A ring of 16 squares around 1/10 of a flux quantum

A B C D E ·
F ○ ○ ○ G ·
H ○ I J K L
M N O P · ·

A flux f = 1/10 threads the hole ○, and the lettered unit squares are field-free, with Neumann walls. Bound the lowest eigenvalue λ₁ of the continuum magnetic Laplacian.

Bounds, including those on the difference between two levels, are rounded outwards (lower ones down, upper ones up). Gaps and that difference come from the printed bounds.

For an upper bound, let ψ have constant modulus, and let its phase change only across the strips from the hole to the outside: B, C, D, F, G, H and N of length 1; IO and JP of length 2; IJKL of length 4. They cross at right angles in I and J, and add like resistors, to Σ1/length = 33/4, so λ₁ ≤ (π/5)²/(16×33/4) ≤ 0.00300.

From below, split ψ into its means on the squares and a remainder, which costs at least π². That gives 1/λ₁ ≤ 1/a + 1/π², where a is the lowest level of the squares' graph Laplacian, with the phase π/5 on MN. Less 0.00189, that matrix has these Gaussian pivots:

square | neighbours | diagonal | pivot
A | B F | 1.99811 | 1.998
B | A C | 1.99811 | 1.498
C | B D | 1.99811 | 1.330
D | C E | 1.99811 | 1.246
E | D G | 1.99811 | 1.196
F | A H | 1.99811 | 1.162
G | E K | 1.99811 | 1.137
H | F M | 1.99811 | 1.119
I | J O | 1.99811 | 1.998
J | I K P | 2.99811 | 2.498
K | G J L | 2.99811 | 1.704
L | K | 0.99811 | 0.411
M | H N | 1.99811 | 1.086
N | M O | 1.99811 | 1.077
O | I N P | 2.99811 | 1.365
P | J O | 1.99811 | 9.3×10⁻⁵

All 16 are positive, so a > 0.00189 and λ₁ ≥ 0.00188. On Crouzeix–Raviart triangles of diameter h:

h | edges | Liu's bound | linear Ritz | gap/Ritz | time
1 | 111 | 0.00209 | 0.00254 | 18% | 10 ms
1/2 | 414 | 0.00220 | 0.00238 | 7.6% | 20 ms
1/4 | 1596 | 0.002249 | 0.002321 | 3.1% | 40 ms
1/8 | 6264 | 0.002269 | 0.002298 | 1.3% | 0.2 s

Given Liu's bound on a higher level, Lehmann–Goerisch with quartic elements encloses two.

f | graph bound | given | λ₁ | λ₂ | strips' bound
1/16 | 0.000740 | λ₃ ≥ 0.269 | 0.0008927 to 0.0008928 | 0.1934 to 0.1935 | π²/8448 ≤ 0.00117
1/10 | 0.00188 | λ₃ ≥ 0.283 | 0.002283 to 0.002284 | 0.1818 to 0.1820 | π²/3300 ≤ 0.00300
1/8 | 0.00295 | λ₃ ≥ 0.294 | 0.003565 to 0.003566 | 0.1734 to 0.1735 | π²/2112 ≤ 0.00468
1/4 | 0.0116 | λ₃ ≥ 0.353 | 0.01414 to 0.01415 | 0.1311 to 0.1312 | π²/528 ≤ 0.0187
3/8 | 0.0258 | λ₃ ≥ 0.419 | 0.03104 to 0.03105 | 0.09411 to 0.09412 | 3π²/704 ≤ 0.0421
7/16 | 0.0340 | λ₃ ≥ 0.453 | 0.04062 to 0.04063 | 0.07942 to 0.07943 | 49π²/8448 ≤ 0.0573
1/2 | 0.0392 | λ₃ ≥ 0.484 | 0.04615 to 0.04616 | 0.07218 to 0.07220 | π²/132 ≤ 0.0748

At f = 1/2 they avoid crossing by 0.0260 to 0.0261, and the lower quartic state has these probabilities, in percent and uncertified:

 0.1  0.2  1.3  3.7  6.0    ·
 1.0    ○    ○    ○  8.3    ·
 3.1    ○ 10.6 10.7 10.4 10.9
 5.3  7.6  9.9 10.9    ·    ·